Levels of a harmonic trap with a Gaussian dimple, bounded by its classical partition function

In the continuum in three dimensions, H = −½∇² + V(r) (ħ = 1, unit mass), with V(r) = r²/2 − 20e^(−0.5r²). Bound the lowest level E for ℓ = 0, 1, 2, 3, 4, 5 and 8, from integrals of the Boltzmann factor e^(−tV). Errors, in brackets, are relative to the kinetic energy.

Bounds are rounded outwards (lower ones down, upper ones up). Errors come from the printed numbers, unless stated otherwise.

Dividing out r^ℓ makes each of these levels a ground state in D = 3 + 2ℓ dimensions. There the classical partition function is Z = cJ/(0.5t)^(D/2), with J = ∫r^(D−1) e^(−tV) dr and c = 2^(1−D)/Γ(D/2). Golden–Thompson gives e^(−tE) ≤ Z for every t (Symanzik's bound). One can instead bound the kinetic energy by the density's entropy (log-Sobolev), and then use Gibbs' variational principle. That raises the bound to E ≥ (D ln(e/2) − ln Z)/t, which is exact for an oscillator. For comparison, Hardy's inequality gives E ≥ min[V + 0.125(D − 2)²/r²]. From above, ψ = e^(−tV/2) has the energy ⟨V⟩ + 0.125t²⟨V′²⟩, where V′ = r + 20r e^(−0.5r²). Integrals are enclosed in interval arithmetic, and errors are measured from the middle of a validated node count's interval.

For ℓ = 0, D = 3, c = 1/(2√π) and −13.5795 < E < −13.5794, with a kinetic energy near 2.98.
- Hardy's inequality gives the minimum of V + 0.125/r², at r ≈ 0.33, so E ≥ −17.74 (140%).
- Symanzik, at t = 0.66: J ≈ 15250 and ln Z ≈ 10.030, so E ≥ −15.20 (54%).
- Log-Sobolev, at t = 0.51: J ≈ 1184.99, so tE is at least about 0.92056 − 7.86172, and E ≥ −13.611 (1.1%). Numerically, Gibbs' step causes 83% of the unrounded error.
- The trial state, at t = 0.53: ⟨V⟩ ≈ −16.672 and ⟨V′²⟩ ≈ 91.140, so E ≤ −13.47 (3.7%).

The log-Sobolev bound in the other sectors:
ℓ | c | t | J | ln Z | lower
1 | 1/(12√π) | 0.57 | 1091 | 7.076 | −9.73 (2.4%)
2 | 1/(120√π) | 0.64 | 1779 | 6.112 | −6.20 (4.4%)
3 | 1/(1680√π) | 0.73 | 4740 | 5.000 | −3.07 (7.4%)
4 | 1/(30240√π) | 0.84 | 17410 | 3.647 | −0.33 (11%)
5 | 1/(665280√π) | 0.95 | 69500 | 2.008 | 2.08 (14%)
8 | 1/(17643225600√π) | 1.3 | 6948000 | −4.320 | 7.80 (17%)

The other two lower bounds, the trial state's upper bound, and the true level with its uncertified kinetic energy:
ℓ | Hardy | Symanzik | trial state | E between | ⟨T⟩
1 | −13.41 (82%) | −12.18 (55%) | −9.25 (8.0%) | −9.621 and −9.620 | 4.63
2 | −9.33 (57%) | −9.32 (57%) | −5.03 (15%) | −5.938 and −5.937 | 5.98
3 | −5.52 (42%) | −6.66 (59%) | −0.77 (26%) | −2.554 and −2.553 | 6.99
4 | −2.01 (33%) | −4.22 (62%) | 3.35 (37%) | 0.503 and 0.504 | 7.61
5 | 1.16 (26%) | −2.01 (67%) | 6.80 (47%) | 3.195 and 3.196 | 7.75
8 | 8.02 (13%) | 3.36 (88%) | 11.11 (36%) | 8.837 and 8.838 | 6.24

Hardy beats Symanzik for ℓ = 3, 4, 5 and 8, and also beats log-Sobolev for ℓ = 8.